Sturmian bounds for H₇⁶⁺ as a piece of the diamond lattice

Nuclei 1–7, each of charge 1, are fixed at (0,2,1), (1,1,0), (1,3,2), (2,0,1), (2,4,1), (3,1,2) and (4,2,1), in units of 2.5/√3. An electron in ℝ³, at distances r₁, …, r₇ from them, has H = −½Δ − 1/r₁ − … − 1/r₇ in atomic units. We enclose its ground energy E.

Bounds are rounded outwards (lower ones down, upper ones up), and the ratios Mv/v up for E's lower bound and down for its upper one. Gaps and percentages of −E come from the printed bounds.

The point group Cs makes the sites within {1,4}, {3,6} and {5,7} equivalent. The table gives the distances Rᵢⱼ, the potential of the other charges Zⱼ, and ⟨H⟩ (rounded up) in each nucleus's own 1s orbital. Distances, overlaps and matrices are shown rounded, but used unrounded.
site | to 1 | to 2 | to 3 | to 4 | to 5 | to 6 | to 7 | Σ Zⱼ/Rᵢⱼ | 1s energy
1 | 0 | 2.5 | 2.5 | 4.08 | 4.08 | 4.79 | 5.77 | 1.67 | −2.15
2 | 2.5 | 0 | 4.08 | 2.5 | 4.79 | 4.08 | 4.79 | 1.71 | −2.18
3 | 2.5 | 4.08 | 0 | 4.79 | 2.5 | 4.08 | 4.79 | 1.71 | −2.18
5 | 4.08 | 4.79 | 2.5 | 5.77 | 0 | 4.79 | 4.08 | 1.48 | −1.97
Site 2 gives E ≤ −2.18, and merging all 7 units of charge gives E ≥ −24.5.

In the inner product of −½Δ + k²/2, k/rᵢ = Σₙ Pᵢₙ/n, where Pᵢₙ projects on the n² Sturmians of shell n about site i (hydrogen orbitals, all with exponent k). So H ≥ −k²/2 exactly when K = Σ ZᵢPᵢₙ/n is at most k (Birman–Schwinger). Past shell N, replacing 1/n by 1/(N+1) raises K and gives a lower bound on E, while replacing it by 0 gives an upper bound. As Σₙ Pᵢₙ = 1, either leaves a finite matrix.

For N = 1, K ≤ 3.5 + ½Σ ZᵢPᵢ₁, and that sum's nonzero eigenvalues are those of Mᵢⱼ = S(Rᵢⱼ)Zⱼ, with the overlap S(R) = (1+kR)e^(−kR). For a positive v, the top one lies between the least and greatest (Mv)ᵢ/vᵢ (Collatz–Wielandt). At k = 4.1, S(2.5) = 0.00040 and the rest are under 0.0005. With v = 1 the greatest ratio is 1.001. So K ≤ 3.5 + 1.001/2 ≤ 4.1, and E ≥ −8.405.
For the upper bound, K ≥ Σ ZᵢPᵢ₁. At k = 1.33, S(2.5) = 0.156, S(4.08) = 0.028, S(4.79) = 0.013 and S(5.77) = 0.0040. Here are M, with its columns summed over equivalent sites, and a v:
M | 1,4 | 2 | 3,6 | 5,7 | v | Mv/v
1 | 1.028 | 0.156 | 0.168 | 0.032 | 3 | 1.373
2 | 0.311 | 1 | 0.056 | 0.025 | 3 | 1.384
3 | 0.168 | 0.028 | 1.028 | 0.168 | 3 | 1.336
5 | 0.032 | 0.013 | 0.168 | 1.028 | 2 | 1.347
So K reaches 1.336 ≥ 1.33, and E ≤ −0.88445.

More shells, with k tuned, give these bounds in interval arithmetic. Only functions invariant under Cs are needed, as the ground state is positive.
N | functions | tail 7/(N+1) | lower | upper | gap/(−E) | time
1 | 4 | 7/2 | −8.01 | −0.90 | 291% | 50 ms
2 | 19 | 7/3 | −4.52 | −1.26 | 134% | 70 ms
3 | 52 | 7/4 | −3.22 | −1.66 | 64% | 50 ms
4 | 110 | 7/5 | −2.72 | −2.02 | 29% | 60 ms
6 | 329 | 1 | −2.50 | −2.35 | 6.1% | 0.2 s
8 | 732 | 7/9 | −2.465 | −2.426 | 1.6% | 0.9 s
11 | 1804 | 7/12 | −2.456 | −2.441 | 0.61% | 5.4 s
From N = 6 to 11 the gap falls like N^−3.8. The upper bound passes site 2's −2.18 by N = 6. An uncertified Ritz calculation in 337 Gaussians gives −2.450.

A cut only misprices the weight beyond it. Here, uncertified, are the N = 11 trial state's weights ⟨Pᵢₙ⟩ in percent, the Gaussians' ⟨1/rᵢ⟩ = −∂E/∂Zᵢ, and the same derivative of the N = 2 lower bound.
site | n=1 | 2 | 3 | 4 | 5 | 6 | 7 | n>7 | ⟨1/rᵢ⟩ | at N=2
1 | 10.1 | 16.1 | 21.8 | 21.7 | 14.7 | 8.0 | 4.0 | 3.6 | 0.467 | 1.41
2 | 13.6 | 19.3 | 23.0 | 21.0 | 13.3 | 5.4 | 1.7 | 2.7 | 0.520 | 1.48
3 | 8.4 | 12.4 | 17.1 | 20.5 | 19.9 | 13.1 | 4.4 | 4.2 | 0.420 | 1.24
5 | 1.3 | 3.7 | 9.8 | 18.4 | 23.0 | 20.9 | 12.9 | 10.0 | 0.280 | 1.06
So ⟨−½Δ⟩ ≈ −2.450 + 2×0.467 + 0.520 + 2×0.420 + 2×0.280 ≈ 0.40. Cutting only some sites from 8 shells to 2 drops the lower bound from −2.465 to −2.951 for {5,7} (20% of −E), −2.825 for {3,6} (15%), −2.759 for {1,4} (12%) and −2.586 for {2} (5.0%).

Multiplying every length by t, at N = 8, with the nuclear repulsion U ≥ 5.714/t:
t | E | gap/(−E) | E + U at least
0.25 | [−7.3373, −7.3285] | 0.12% | 15.5
0.5 | [−4.340, −4.325] | 0.35% | 7.08
0.75 | [−3.123, −3.099] | 0.77% | 4.49
1 | [−2.465, −2.426] | 1.6% | 3.24
1.25 | [−2.061, −1.996] | 3.3% | 2.51
1.5 | [−1.80, −1.69] | 6.5% | 2.00
2 | [−1.54, −1.27] | 21% | 1.31